From density inequalities to an energy bound: Ti¹³⁺

Ti¹³⁺ (fluorine-like titanium) has 9 electrons and a fixed nucleus, with H = Σᵢ(−½∇ᵢ² − 22/rᵢ) + W (continuum, nonrelativistic, atomic units), where W sums 1/rᵢⱼ over 36 pairs. A state with density ρ has kinetic energy T ≥ K∫ρ^(5/3) with K = 2.235 (Lieb–Thirring, with Frank, Hundertmark, Jex and Nam's constant), and ⟨W⟩ ≥ D(ρ) − C∫ρ^(4/3) with C = 1.68 (Lieb–Oxford), where D is the Hartree energy. Use them to bound Ti¹³⁺'s lowest energy E.

Bounds are rounded outwards (lower ones down, upper ones up). Gaps and percentages come from the printed numbers.

The Hartree–Fock determinant 1s² 2s² 2p⁵ ²P° gives E ≤ −761.8. It has T = 761.9 against K∫ρ^(5/3) = 542.7, and a repulsion 30.6 below its Hartree energy against the allowance C∫ρ^(4/3) = 63.4 (ρ spherically averaged). So Lieb–Thirring gives away 219.2, or 29% of T, and Lieb–Oxford 32.8.

Without W, Lieb–Thirring gives E ≥ −1.471 × 22² × 9^(1/3) ≥ −1481, where the exact shells give −22²(2/2 + 7/8) ≥ −907.5. To keep W, use D(ρ) ≥ ∫Vρ − D(σ), which drops D(ρ − σ) ≥ 0. Here σ is a sum of Gaussians of charges q and radii a, with the potential V = Σq erf(r/a)/r. Then E ≥ 9μ − D(σ) + ∫min[Kρ^(5/3) − Cρ^(4/3) − (22/r − V + μ)ρ], minimized over ρ at each point. With (q, a) = (0.1, 0.0051), (0.59, 0.024), (2.2, 0.075), (6.1, 0.2) and μ = −28, E ≥ −1333. That is still 425.5 below the bare shells.

Instead, apply Lieb–Thirring only to a share ε of T, just to tame the concave term, and keep the rest exact. As f(ρ) = εKρ^(5/3) − Cρ^(4/3) ≥ −C²ρ/(4εK), that costs about εT + 9C²/(4εK) = 761.9ε + 2.84/ε, which suggests ε ≈ 0.061. The full bound is best at ε = 0.059, which leaves 9 electrons in h = −0.4705∇² − 22/r + V − C²/(0.236K), a shift of about 5.35. Then (q, a) = (0.68, 0.031), (1.25, 0.07), (6.97, 0.24) gives D(σ) ≤ 169.57 (the unrounded sum of self-energies near 5.95, 8.90, 80.8 and cross terms near 12.5, 22.1, 39.3) and, per electron, the lower bounds 1s² −202.76, 2s² −38.08, 2p⁵ −34.91, so E ≥ −656.23 − 169.57 ≥ −825.8.

A better line under f is a tangent to its convex envelope g, taken at the local value of σ: f(ρ) ≥ g(σ) + g′(σ)(ρ − σ). For ε = 0.075, g = f above ρ = (C/(2εK))³ = 126, where the determinant has about 2.0 electrons. Now h = −0.4625∇² − 22/r + V + g′(σ), with (q, a) = (0.19, 0.021), (1.36, 0.05), (3.11, 0.18), (4.33, 0.28). The tables give its terms at a few radii (adding V's parts as rounded), and then its filled levels beside the unscreened ones.

r | σ | V | g′(σ)
0.05 | 854 | 3.8 + 22.9 + 19.0 + 17.3 = 63.0 | 3.90
0.1 | 137 | 1.9 + 13.5 + 17.7 + 16.7 = 49.8 | −4.12
0.2 | 49.1 | 0.9 + 6.8 + 13.7 + 14.9 = 36.3 | −4.21
0.5 | 1.5 | 0.4 + 2.7 + 6.2 + 8.6 = 17.9 | −4.21

subshell | electrons | −22²/(1.85n²) | determinant's orbital energy | level ≥
1s | 2 | −262 | −199 | −196.24
2s | 2 | −65.4 | −35.1 | −36.90
2p | 5 | −65.4 | −31.9 | −34.25

With D(σ) ≤ 170.52 (the unrounded sum of self-energies near 0.686, 14.8, 21.4, 26.7 and cross terms near 5.38, 3.68, 3.31, 25.5, 23.4, 45.6) and ∫[σg′(σ) − g(σ)] ≤ 11.12, E ≥ −637.53 − 170.52 − 11.12 ≥ −819.2. Other shares, with σ refitted, give:

ε | constant shift: E ≥ | tangent: E ≥ | gain
0.02 | −888.8 | −888.7 | 0.1
0.04 | −833.3 | −832.3 | 1.0
0.1 | −841.5 | −821.5 | 20.0
0.3 | −1054.8 | −872.0 | 182.8

Evaluating each step in the determinant splits the gap (uncertified):

step | constant, ε = 0.059 | tangent, ε = 0.075
Lieb–Oxford | 32.8 | 32.8
Lieb–Thirring on εT | 12.9 | 16.4
replacing f by a line | 16.8 | 7.0
D(ρ − σ) | 0.1 | 0.1
the rest (orbital relaxation, mesh and rounding) | 1.4 | 1.1

The pointwise, constant and tangent bounds miss the determinant by 75%, 8.4% and 7.5% of its energy. In the last, Lieb–Oxford causes 57% of the gap. The bound −819.2 closes 61% of the bare shells' gap. Onsager's smearing, which needs no share of T, gives the best bound, E ≥ −787.0. The pointwise, constant and tangent bounds took 0.9, 1 and 4 seconds, but the constant one started from the σ of Onsager's bound, which took 3.